Weighted clusters for a compass-type model on the stacked honeycomb lattice, K = (1, 1)

Spins 1/2 with Pauli matrices σ = (X, Y, Z) sit on the infinite stacked honeycomb lattice (identical layers directly above each other). Its 3D cell has four sites (A1 to A4), and A4(−1,0,0) is A4 shifted by (−1,0,0) cells. Each cell's ten bonds form two symmetry classes:
class 1, K₁ = 1: x-bonds A1–A4, A1–A4(−1,0,0), A1–A4(0,−1,0); y-bonds A2–A3, A2–A3(−1,0,0), A2–A3(0,−1,0) (in a layer, making sheets)
class 2, K₂ = 1: x-bonds A1–A2, A3–A4; y-bonds A1–A2(0,0,1), A3–A4(0,0,−1) (between layers, making chains)
H = Σ K σᵞᵢσᵞⱼ counts each bond once. Here γ is the bond's own axis. Bound the ground-state energy per site, e.

Bounds are rounded outwards (lower ones down, upper ones up). Gaps and percentages come from the printed numbers.

Let k₁, k₂ be the means of ⟨σᵞσᵞ⟩ over each class. Then e = 1.5 k₁ + k₂. A symmetry that permutes the bonds' axes permutes X, Y and Z with them, by a rotation that includes time reversal if the permutation is odd. A site's half of its bonds splits by axis into anticommuting sums, with norms (2, 0.5) at A1. Their squares add, so e ≥ −√(2² + 0.5²) ≥ −2.0616.

Any state bounds e from above. These repeat a unit along the given cell vectors, perhaps with commuting or disjoint gates on top, so that interval arithmetic can evaluate them on the infinite lattice.
optimized unit | repeated by | e ≤
four unentangled spins | (1,0,0) (0,1,0) (0,0,1) | −1.6513
four spins with 10 commuting gates exp(−iθSᶻSᶻ), one a bond, in local axes | (1,0,0) (0,1,0) (0,0,1) | −1.6592
one 16-site cluster | (2,−2,0) (1,1,0) (0,0,1) | −1.6556
one 12-site cluster joined by three 4-site gates | (2,−1,0) (1,1,0) (0,0,1) | −1.6596

For Anderson's cluster bound, spread one cell's total couplings, 6 for k₁ and 4 for k₂, over the matching terms in a cluster, to make an operator W. Averaged over its symmetry copies, ⟨W⟩ = 4e in the ground state, so e ≥ λ/4 for its lowest eigenvalue λ. The weights can be tuned, and other terms added with weights that cancel over equivalent places, since neither changes that average. These are six of 47 clusters tried with tuned weights, each the best trade-off of bound and simplicity in its size range, except III, picked as a weaker contrast:
I, a square with one of its twelve neighbours: A1, A2, A3, A4, A2(0,0,1)
II, a class-2 bond with five of its eight neighbours: A1, A2, A3(−1,0,0), A3(0,−1,0), A4(−1,0,0), A4(0,−1,0), A3
III, a class-2 bond with four of its eight neighbours and two further sites: A1, A2, A2(0,0,1), A1(0,0,1), A2(0,0,2), A3, A3(−1,0,0), A3(0,−1,0)
IV, A1 with its five neighbours and three further sites: A1, A2, A2(0,0,1), A4, A4(−1,0,0), A4(0,−1,0), A3(0,0,1), A3(−1,0,1), A3(0,−1,1)
V, a class-1 hexagon with five of its 18 neighbours: A1, A4, A1(1,0,0), A4(1,−1,0), A1(1,−1,0), A4(0,−1,0), A2(1,−1,0), A3(0,−1,0), A3(1,−1,0), A2, A2(1,0,0)
VI, a class-1 hexagon with six of its 18 neighbours: A1, A4, A1(1,0,0), A4(1,−1,0), A1(1,−1,0), A4(0,−1,0), A2, A3, A2(1,0,0), A3(0,−1,0), A2(1,−1,0), A3(1,−1,0)

The table has certified lower bounds on e, with the number of free weights in brackets. The gap is from a row's best bound to the best trial state's energy, relative to that energy's magnitude, 1.6596.
cluster | sites | bonds by class | equal weights | tuned weights | added pair terms | added four-site terms | gap | seconds
I | 5 | 2+3 | −1.8114 | −1.7808 (3) | −1.7671 (15) | −1.7670 (21) | 6.5% | 0.1
II | 7 | 5+3 | −1.8915 | −1.6883 (3) | −1.6862 (24) | −1.6862 (144) | 1.6% | 1
III | 8 | 3+4 | −2.0772 | −1.8028 (3) | −1.8028 (18) | −1.8028 (39) | 8.6% | 0.6
IV | 9 | 6+5 | −1.9409 | −1.6849 (3) | −1.6779 (18) | −1.6762 (57) | 1.0% | 5
V | 11 | 10+5 | −2.0144 | −1.6805 (6) | −1.6781 (72) | not run | 1.1% | 43
VI | 12 | 12+6 | −1.9017 | −1.6762 (1) | −1.6762 (9) | not run | 1.0% | 3
On IV, tuned weights close 91% of the gap from −1.9409, added pair terms 2.5% and added four-site terms 0.60%. The 7 sites of II beat the 8 of III by 0.1166.

Number the sites of VI from 1 to 12. Each row's terms share its weight evenly.
for | terms | equal weight | mean in a ground state of that W | tuned weight
k₁ | 1–2, 1–6, 2–3, 3–4, 4–5, 5–6 | 3 | −1.000 | 0
k₁ | 7–8, 7–10, 8–9, 9–12, 10–11, 11–12 | 3 | −0.443 | 6
k₂ | 1–7, 2–8, 3–9, 4–12, 5–11, 6–10 | 4 | −0.819 | 4
Equal weights let k₁ be −1.000 on 1–2 but −0.443 on the equivalent 7–8. Tuning gives these two terms the weights 0 and 1.0, and both means become −0.865 in a mixture of the tuned W's lowest states. With these rounded weights, interval Cholesky factorization proves W ≥ −6.7047, so e ≥ −1.6762.

So −1.6762 ≤ e ≤ −1.6596, which is 0.0083 to 0.0249 below the unentangled state's −1.6513. Diagonalizing 16 sites with periods (1,0,1) (1,0,−1) (1,−2,0) gives an uncertified −1.6602.
uncertified mean | optimum of cluster IV | best trial state | difference × coefficient in e
k₁ | −0.8793 | −0.9028 | −0.0353
k₂ | −0.3572 | −0.3054 | 0.0518
The last column adds up to 0.0165, which differs from cluster IV's gap of 0.0166 owing to rounding.

Retuning cluster V, without added terms, at other values of K₂ gives these bounds, beside its uncertified means:
K₂ | e ≥ | k₁ | k₂
0.25 | −1.5105 | −0.99 | −0.08
0.5 | −1.5424 | −0.97 | −0.17
0.75 | −1.5977 | −0.93 | −0.27
1.25 | −1.7949 | −0.76 | −0.52
1.5 | −1.9417 | −0.65 | −0.65
2 | −2.3114 | −0.46 | −0.81
Used as a trial state at another K₂, the original ground state has energy e + (k₂)(K₂ − 1), which can't be below that row's bound. Since e ≤ −1.6596, K₂ = 1.25 gives k₂ ≥ (−1.7949 + 1.6596)/0.25 ≥ −0.542 and K₂ = 0.75 gives k₂ ≤ (−1.5977 + 1.6596)/(−0.25) ≤ −0.247.